Onsager's bound for 10 line charges in a round harmonic trap

10 classical line charges (or point vortices) move in a plane: 6 of kind A (charge q = 1, stiffness s = 1) and 4 of kind B (charge q = 1, stiffness s = 6). A pair at distance r has the energy −qq′ ln r, and the trap gives each particle qsρ²/2, where ρ is its distance from the centre. Enclose the lowest energy E₀.

Bounds are rounded outwards (lower ones down, upper ones up). Percentage gaps come from the printed bounds.

Onsager's idea is to smear each charge over a disc of radius a. By Newton's theorem that can only lower the repulsions, and it adds the self-energy q²(1/8 − ½ ln a). The result is a charged fluid, whose energy is convex in its density, so it can't lie below the fluid's equilibrium.

The fluid. A layer that encloses the charge y balances at ρ² = y/s, and adds (y/2)(1 − ln(y/s)) per unit charge, whose integral is y²(3/8 − ¼ ln(y/s)). Stiffer kinds lie inside, with empty gaps between them.
kind | y | ρ | energy
B | 0 to 4 | 0 to 0.816 | 7.6219
A | 4 to 10 | 2 to 3.162 | −20.5194
The total is −12.8975.

Smearing also raises a particle's trap energy by (1/4)qsa². The two costs are least at a² = q/s, when the disc has the fluid's density, and then total q²(3/8 − ½ ln a). The table uses the unrounded a.
kind | a | cost each | cost in all
A | 1 | 0.375 | 2.2500
B | 0.4082 | 0.82294 | 3.2918
Subtracting 5.5418 gives E₀ ≥ −18.440.

The best of 300 numerical descents gives −18.440 ≤ E₀ ≤ −17.989. Its particles lie at these ρ:
kind | fluid | crystal | 2a | median distance to the nearest particle of any kind
A | 2.00–3.16 | 6 at 2.55 | 2.00 | 2.13
B | 0.00–0.82 | 4 at 0.50 | 0.82 | 0.71

Overlapping discs account for 0.9% of the gap (uncertified, from unrounded values): 4 BB pairs within 0.82, the closest at 0.71. The rest is the smeared crystal's energy above the fluid's. Relative to Σq² = 10, the gap is 4.5%. Other shapes, each at its best size, do no better:
smearing | lower bound | gap
hollow rings | −18.923 | 9.3%
Gaussian clouds | −18.633 | 6.4%
discs of one radius, 0.577 | −19.40 | 14%